Two electrons on a 4-sphere, between two solvable couplings

Two electrons on the surface of a 4-sphere in ℝ⁵ have H = −½(∇₁² + ∇₂²) + V, with V = 8/r along the chord r, for unit radius. For a radius of 8 bohr the energy is E/64 hartree. E is the lowest level of symmetry ¹P°, whose states are functions of r times z₁ + z₂.

Bounds are rounded outwards (lower ones down, upper ones up), and λ's fraction of the way between the solvable couplings is rounded down. Relative errors come from the printed numbers.

Write the state as f(r) times the free state with orbital momenta 0 and 1. On f, H = 2 + K + V, and means ⟨…⟩ have the weight r³(4 − r²)² on [0, 2]. Here Krᵏ = ¼k(k + 8) rᵏ − k(k + 2) rᵏ⁻². With V = λ/r and ε = E − 2, f = Σcₖrᵏ needs k(k + 2)cₖ = λcₖ₋₁ + [¼(k − 2)(k + 6) − ε]cₖ₋₂, with c₀ = 1.

To end at degree 2 the series needs ε = 5, and then c₁ = (1/3)λ, c₂ = −5/8 + (1/24)λ² and c₃ = −(37/360)λ + (1/360)λ³. The largest zero of c₃, λ² = 37, λ ≈ 6.082763, gives the nodeless ground state f ≈ 1 + 2.028r + 0.9167r².

To end at degree 3 the series needs ε = 33/4, and then c₁ = (1/3)λ, c₂ = −33/32 + (1/24)λ², c₃ = −(97/480)λ + (1/360)λ³ and c₄ = 143/1024 − (9/640)λ² + (1/8640)λ⁴. The largest zero of c₄, λ² = 243/4 + √2484, λ ≈ 10.51617, gives likewise f ≈ 1 + 3.505r + 3.577r² + 1.105r³.

ε(λ) is concave, being a minimum of linear functions, and λ = 8 lies at least 0.43245 of the way from 6.082763 to 10.51617, so ε ≥ 5 + 0.43245 × 13/4 ≥ 6.405. The two exact states, used as trial states, give the tangents 5 + 1.917237 × 0.759064 ≤ 6.456 and 33/4 − 2.51617 × 0.711538 ≤ 6.460, whose slopes are their means of 1/r.

At λ = 8 itself, take ε = 6.24, the best from a scan, and stop at degree 3, working with exact coefficients and rounding only for display:
f ≈ 1 + (8/3)r + 1.8867r² + 0.29689r³
(K + V − 6.24)f ≈ 0.03564r² + 0.5967r³.
Both are positive, so Barta gives ε ≥ 6.24.
With 7.46 and degree 2:
f ≈ 1 + (8/3)r + 1.7342r²
(K + V − 7.46)f ≈ −0.02000r − 4.266r².
Their signs differ everywhere, so the mean energy is lower and ε ≤ 7.46.

⟨Krᵏ⟩ = 0 and ⟨r⟩ = 128/105 give ⟨r²⟩ = 8/5, ⟨r³⟩ = 512/231, ⟨r⁴⟩ = 16/5, ⟨r⁵⟩ = 2048/429 and ⟨r⁶⟩ = 256/35. So Barta's unrounded f has ⟨f²⟩ ≈ 70.985, mean 6.24 + 0.1918557 and variance 0.002803. The series ends at degree 4 with one change of sign at λ ≈ 7.440, where the second level is therefore at least 12, and it rises with λ, so Temple subtracts 0.002803/(12 − 6.4318557).

Against the estimate ε ≈ 6.43139380 from 14 powers:
method | ε | relative error
chord | ≥ 6.405 | 0.41%
series of degree 3 | ≥ 6.24 | 3.0%
Temple | ≥ 6.431352 | 0.00065%
better tangent | ≤ 6.456 | 0.38%
series of degree 2 | ≤ 7.46 | 16%
mean of Barta's f | ≤ 6.43186 | 0.0072%
Hence 8.431352 ≤ E ≤ 8.43186.